Free energy of the spin-½ Heisenberg antiferromagnet on the ruby lattice at T = 3

The infinite ruby lattice has sites A to F in each cell (x,y). The bonds are A–B, A–C, A–D(−1,0), A–E(0,−1), B–C, B–D, B–F(0,−1), C–E, C–F(−1,0), D–E, D–F, E–F and their translates, where a bare letter means cell 0. Each site has Pauli matrices σ = (X, Y, Z), and H is the sum of σᵢ·σⱼ over bonds. Bound f = −T ln tr e^(−H/T) per site.

Bounds are rounded outwards (lower ones down, upper ones up). Gaps and their scale Δ come from the printed numbers, and Δ is rounded up.

Cover the lattice with copies of a tile of N sites. The product of their Gibbs states gives Nf ≤ −T ln tr e^(−H_tile/T) + ⟨cut bonds⟩ (Gibbs–Bogoliubov). For a lower bound, put bonds related by H's symmetries in one class, and divide each coupling in the tile by the share of its class that the tiles keep. H is then the mean of that tiling's symmetric images, and as f is concave in H, Nf is at least the scaled tile's free energy.

The tile 1 = A, 2 = B, 3 = C, 4 = D, 5 = E, 6 = F has these levels.
total spin 0: the characteristic polynomial has the factor E³ + 12E² − 192, and the levels are −10.128, −8, −5.389, −4, 3.518
total spin 1: the characteristic polynomial has the factor E⁴ + 10E³ − 8E² − 192E − 128, and the levels are −8.486, −3 − √17, −6, −5.051, −2, −0.704, 0, −3 + √17, 4.241
total spin 2: −2, 0, 2 (×2), 6
total spin 3: 8
With them unrounded, the trace is e^(3.38) + 3e^(2.83) + e^(8/3) + 3e^(2.37) + 3e^(2) + … ≈ 211.57, and the cut bonds average zero, so f ≤ −2.6772. Scaling 2–4, 3–5 by 3 makes the trace e^(6.74) + 3e^(6.34) + e^(4) + 3e^(3.52) + 3e^(2.91) + … ≈ 2873, so f ≥ −3.9816.

These are the bounds from the most compact tiles found, with times that leave out that search.
N | bonds kept | f ≥ | f ≤ | time
6 | 8 of 12 | −3.9816 | −2.6772 | 0.03 s
12 | 18 of 24 | −3.4676 | −2.7542 | 3 s

Now order the sites by y, then x, then letter. Give each a shield, a few earlier sites, and let h be its bonds to earlier sites. By strong subadditivity, f is at least the mean over sites of ⟨h⟩ − T[S(site and shield) − S(shield)]. Each term alone is at least −T ln λmax(R), where R is e^(−h/T) traced over the site.
A has the earlier neighbours D(−1,0), E(0,−1), and R has eigenvalues 2.000, 3.214 (×3). Its shield then grows by F(−1,0), F(0,−1), E(1,−1).
B has the earlier neighbours A, F(0,−1), and R has eigenvalues 2.000, 3.214 (×3). Its shield then grows by F(−1,0), E(1,−1), F(1,−1).
C has the earlier neighbours B, A, F(−1,0), and R has eigenvalues 2.434 (×4), 4.431 (×4). Its shield then grows by E(1,−1), F(1,−1).
D has the earlier neighbour B, and R = 2.434. Its shield then grows by C, E(1,−1), F(1,−1), E(2,−1).
E has the earlier neighbours D, C, and R has eigenvalues 2.000, 3.214 (×3). Its shield then grows by F(1,−1), E(1,−1), F(−1,0).
F has the earlier neighbours E, D, and R has eigenvalues 2.000, 3.214 (×3). Its shield then grows by F(1,−1), E(1,−1), E(2,−1).
So −(1/2) ln(3.214 × 3.214 × 4.431 × 2.434 × 3.214 × 3.214) gives f ≥ −3.53. The Markov entropy decomposition instead minimizes that mean over density matrices that agree wherever their images under H's symmetries overlap, with shields grown to k sites. Its gap to the best tiling's f ≤ −2.7542 is given relative to Δ = 0.996, the most that the best lower bound lets f lie below −T ln 2.
k | unknown averages | f ≥ | gap/Δ | time
1 | 9 | −3.2096 | 46% | 0.4 s
2 | 9 | −3.1856 | 43% | 0.4 s
3 | 35 | −3.1071 | 35% | 0.6 s
4 | 104 | −3.0825 | 33% | 1 s
5 | 466 | −3.0747 | 32% | 4 s

These are some uncertified averages in the density matrices that attain those bounds.
average | k = 1 | k = 2 | k = 5
⟨XX⟩ on A, B | −0.259 | −0.257 | −0.248
⟨XX⟩ on A, D(−1,0) | −0.432 | −0.434 | −0.376
⟨ZZ⟩ on D(−1,0), E(0,−1) | 0.333 | 0.333 | 0.102
⟨ZZ⟩ on A, F(0,−1) | 0.247 | 0.172 | 0.114
⟨ZZ⟩ on B, F(−1,0) | 0.106 | 0.199 | 0.050

For comparison, the high-temperature series −T ln 2 − 3T⁻¹ − T⁻² + 6T⁻³ is no bound. It is set beside the bounds on f here.
T | k = 4 ≥ | tiles ≤ | series
12 | −8.574 | −8.506 | −8.571
6 | −4.674 | −4.529 | −4.659
3 | −3.083 | −2.754 | −2.968
3/2 | −2.731 | −2.081 | −1.706
3/4 | −2.770 | −1.868 | 7.925